Rydberg blockade on a 28-site patch of the square lattice, at detuning Δ = 6

28 atoms sit on a square grid of spacing 1 (dots are empty):
  1  2  3  4  5  6
  7  8  9 10 11 12
 13 14 15 16 17 18
 19 20 21 22 23 24
  . 25 26 27 28  .
A radius of 2.1 blockades 117 pairs. No such pair may be doubly excited. In units of half the Rabi frequency, H = −Σ σˣᵢ − Δk on the allowed configurations, where k counts excited atoms and Δ = 6. Bound the lowest energy E₀.

Bounds, including those on Hψ/ψ, ⟨k⟩ and the cliques' levels, are rounded outwards (lower ones down, upper ones up). Widths come from the printed bounds.

Keeping the blockade only inside the cliques {1,2,7,8}, {3,4,5,10}, {6,11,12,18}, {9,14,15,16,21}, {13,19,20}, {17,22,23,24,28}, {25,26,27} enlarges the space, which can only lower the energy. Each clique is then a superatom whose drive grows as √size, with lowest level −(6 + √(36 + 4×5))/2 > −6.742, −(6 + √(36 + 4×4))/2 > −6.606 and −(6 + √(36 + 4×3))/2 > −6.465, so E₀ ≥ −2×6.742 − 3×6.606 − 2×6.465 = −46.232.

Off-diagonal elements are ≤ 0, so E₀ ≥ min Hψ/ψ for any ψ > 0 (Barta). The N(k) configurations with k excitations leave at most F(k) atoms free to be excited. Take ψ = 1.43ᵏ. Then Hψ/ψ (last column) is lowest for an excited set that leaves the most free:
k | N | such a set | its free atoms | F | −k/1.43 − 6k − 1.43F ≥
0 | 1 | {} | {1…28} | 28 | −40.04
1 | 28 | {1} | {4,5,6,9,10,11,12,14…28} | 22 | −38.16
2 | 261 | {1,19} | {4,5,6,9,10,11,12,15,16,17,18,22,23,24,26,27,28} | 17 | −37.71
3 | 996 | {1,19,26} | {4,5,6,9,10,11,12,16,17,18,23,24} | 12 | −37.26
4 | 1533 | {1,5,9,18} | {19,20,22,25,26,27,28} | 7 | −36.81
5 | 818 | {1,5,9,18,19} | {22,26,27,28} | 4 | −39.22
6 | 103 | {1,4,12,14,23,26} | {} | 0 | −40.2
So this ψ gives E₀ ≥ −40.20. From above, ψ = 7.3ᵏ weights the rows by N×53.29ᵏ, mostly k = 5 (12.9%) and k = 6 (86.6%). The unrounded weights give ⟨k⟩ ≥ 5.861, so E₀ ≤ −(6 + 2/7.3)⟨k⟩ ≤ −36.77.

Now let ψ be any function of k. Barta gives E₀ ≥ −39.52 if every ratio r(k) = ψ(k+1)/ψ(k) has F(k)r(k) ≤ 39.52 − 6k − k/r(k−1). Rounding each down:
  r(0) = 39.52/28 → 1.411
  r(1) = (39.52 − 6 − 1/1.411)/22 → 1.491
  r(2) = (39.52 − 12 − 2/1.491)/17 → 1.539
  r(3) = (39.52 − 18 − 3/1.539)/12 → 1.63
  r(4) = (39.52 − 24 − 4/1.63)/7 → 1.866
  r(5) = (39.52 − 30 − 5/1.866)/4 → 1.71
and finally 39.52 − 36 − 6/1.71 ≈ 0.011 ≥ 0. This is a tridiagonal eigenproblem with squared off-diagonals (k+1)F(k) = 28, 44, 51, 48, 35, 24. Rayleigh's upper bound replaces F(k) by its mean (k+1)N(k+1)/N(k), giving 28, 2²×261/28 ≈ 37.3, 3²×996/261 ≈ 34.3, 4²×1533/996 ≈ 24.6, 5²×818/1533 ≈ 13.3, 6²×103/818 ≈ 4.53.

Barta's and Rayleigh's bounds, each optimized separately, with parameters counted after symmetry and widths relative to the 1.7066 that driving provably gains below −36:
  ψ(k), from the two tridiagonal eigenvalues (6 parameters): [−39.5127, −36.8047], 159%
  a factor per excited atom (14 parameters, 0.1 s): [−40.1356, −37.5362], 152%
  × a function of k (19 parameters, 0.1 s): [−39.2981, −37.5378], 103%
  × a factor per free atom (33 parameters, 0.3 s): [−38.0832, −37.6633], 25%
  × pair factors at distance 2 in the blockade graph (110 parameters, 2 s): [−37.9122, −37.6818], 14%
  eigenvector (all 3740 configurations): [−37.7067, −37.7066]

Eigenvectors also give E₀ ≥ −36.2756 at Δ = 5.75 and −39.1428 at 6.25. By concavity in Δ, the ground state's ⟨k⟩ lies between 4(37.7066 − 36.2756) = 5.724 and 4(39.1428 − 37.7066) = 5.7448. So a measurement finds one of the 103 maximum independent sets with probability ≥ ⟨k⟩ − 5 ≥ 0.724 (numerically 0.76).